Adding strictly correlated electrons to 5 sites of a Lieb lattice

A finite lattice model has any number of electrons, at most one per site. The sites are A (1,0), B (0,1), C (1,1), D (2,1), E (3,1):

    A
  B C D E

The Coulomb pair energy 120/r is rounded to w = 120, 85, 60, 54, 40 at squared distances r² = 1, 2, 4, 5, 9. For 0 ≤ x ≤ 0.8 the mean occupations are ρ = A 0.2 + x, B x, C 0.6, D 0.9, E 0.9. A plan is a mixture of configurations (lists of occupied sites) with these means, and V(x) is the least mean repulsion of any plan.

The pair energies are
   B   C   D   E
A 85 120  85  54
B    120  60  40
C        120  60
D            120

Lower bounds. For a potential u on the sites, let c be the least of repulsion minus summed u over the 32 configurations. Averaging over a plan gives V(x) ≥ c + Σ u_i ρ_i(x), a line of slope u_A + u_B. Each u below is optimal at the stated x, and a configuration that attains c is in brackets.
1. At x = 0, u = (139, 100, 180, 240, 180) has c = 259 − 559 = −300 (ADE) and Σuρ = 513.8 + 239x, so V ≥ 213.8 + 239x.
2. At x = 0.8, u = (344, 305, 420, 385, 274) has c = 864 − 1728 = −864 (ABCDE) and Σuρ = 913.9 + 649x, so V ≥ 49.9 + 649x.
3. Lines 1 and 2 cross at x ≈ 0.40, where u = (239, 185, 280, 305, 214) has c = 444 − 943 = −499 (ABDE) and Σuρ = 682.9 + 424x, so V ≥ 183.9 + 424x.
4. Lines 1 and 3 cross at x ≈ 0.16, where u = (190, 151, 231, 256, 180) has c = 230 − 597 = −367 (ABD) and Σuρ = 569 + 341x, so V ≥ 202 + 341x.
5. Lines 2 and 3 cross at x ≈ 0.60, where u = (259, 220, 335, 325, 234) has c = 444 − 1038 = −594 (ABDE) and Σuρ = 755.9 + 479x, so V ≥ 161.9 + 479x.
6. Lines 1 and 4 cross at x ≈ 0.12, where u = (174, 135, 215, 240, 180) has c = 234 − 569 = −335 (ACE) and Σuρ = 541.8 + 309x, so V ≥ 206.8 + 309x.
7. Lines 3 and 4 cross at x ≈ 0.22, where u = (224, 185, 265, 290, 214) has c = 444 − 913 = −469 (ABDE) and Σuρ = 657.4 + 409x, so V ≥ 188.4 + 409x.
8. Lines 2 and 5 cross at x ≈ 0.66, where u = (304, 265, 380, 345, 234) has c = 590 − 1294 = −704 (ABCD) and Σuρ = 809.9 + 569x, so V ≥ 105.9 + 569x.
9. Lines 5 and 8 cross at x ≈ 0.62, where u = (284, 245, 360, 325, 234) has c = 479 − 1123 = −644 (ABCE) and Σuρ = 775.9 + 529x, so V ≥ 131.9 + 529x.

Upper bounds. At both ends, and wherever the highest line changes, a plan attains it:
x = 0: 0.4 CDE + 0.2 ADE + 0.2 DE + 0.1 CD + 0.1 CE costs 0.4·300 + 0.2·259 + 0.2·120 + 0.1·120 + 0.1·60 = 213.8.
Lines 1 and 6, x = 7/70 = 0.1: 0.4 CDE + 0.3 ADE + 0.1 BDE + 0.1 CD + 0.1 CE costs 0.4·300 + 0.3·259 + 0.1·220 + 0.1·120 + 0.1·60 = 237.7.
Lines 6 and 4, x = 4.8/32 = 0.15: 0.4 CDE + 0.25 ADE + 0.15 BDE + 0.1 ACE + 0.1 CD costs 0.4·300 + 0.25·259 + 0.15·220 + 0.1·234 + 0.1·120 = 253.15.
Lines 4 and 7, x = 13.6/68 = 0.2: 0.5 CDE + 0.2 ADE + 0.1 ABD + 0.1 ACE + 0.1 BDE costs 0.5·300 + 0.2·259 + 0.1·230 + 0.1·234 + 0.1·220 = 270.2.
Lines 7 and 3, x = 4.5/15 = 0.3: 0.5 CDE + 0.2 ABDE + 0.1 ABD + 0.1 ACE + 0.1 ADE costs 0.5·300 + 0.2·444 + 0.1·230 + 0.1·234 + 0.1·259 = 311.1.
Lines 3 and 5, x = 22/55 = 0.4: 0.4 ABDE + 0.4 CDE + 0.1 ACD + 0.1 ACE costs 0.4·444 + 0.4·300 + 0.1·325 + 0.1·234 = 353.5.
Lines 5 and 9, x = 30/50 = 0.6: 0.4 ABDE + 0.2 ACDE + 0.2 BCDE + 0.1 ACD + 0.1 ACE costs 0.4·444 + 0.2·559 + 0.2·520 + 0.1·325 + 0.1·234 = 449.3.
Lines 9 and 8, x = 26/40 = 0.65: 0.4 ABDE + 0.25 ACDE + 0.15 BCDE + 0.1 ABCE + 0.1 ACD costs 0.4·444 + 0.25·559 + 0.15·520 + 0.1·479 + 0.1·325 = 475.75.
Lines 8 and 2, x = 56/80 = 0.7: 0.4 ABDE + 0.3 ACDE + 0.1 ABCD + 0.1 ABCE + 0.1 BCDE costs 0.4·444 + 0.3·559 + 0.1·590 + 0.1·479 + 0.1·520 = 504.2.
x = 0.8: 0.4 ABDE + 0.2 ABCDE + 0.2 ACDE + 0.1 ABCD + 0.1 ABCE costs 0.4·444 + 0.2·864 + 0.2·559 + 0.1·590 + 0.1·479 = 569.1.
Mixing neighbouring plans attains it in between, so V is exact throughout. Its greatest sag below its end-to-end chord is 37.95, and relative to that the largest gap was 116% with 2 lines, 28% with 3 or 4, 8.7% with 5 to 7 and 2.9% with 8.

At a kink two potentials are optimal, so their difference stops a combination of counts n from fluctuating:
x | slope | in every optimal plan
0.1 | 239 → 309 | n(ABC) = 1
0.15 | 309 → 341 | n(ABCD) = 2
0.2 | 341 → 409 | n(ABCDE) = 3
0.3 | 409 → 424 | n(ACD) = 2
0.4 | 424 → 479 | 11n(C) + 7n(B) + 4n(ADE) = 19, and also n(BC) = 1
0.6 | 479 → 529 | n(ABC) = 2
0.65 | 529 → 569 | n(ABCD) = 3
0.7 | 569 → 649 | n(ABCDE) = 4
For any bias b between 569 and 649, V(x) − bx is least at x = 0.7. Of the slope's overall rise of 410, the kinks where the total number is sharp carry 68 at x = 0.2 (three electrons) and 80 at x = 0.7 (four electrons).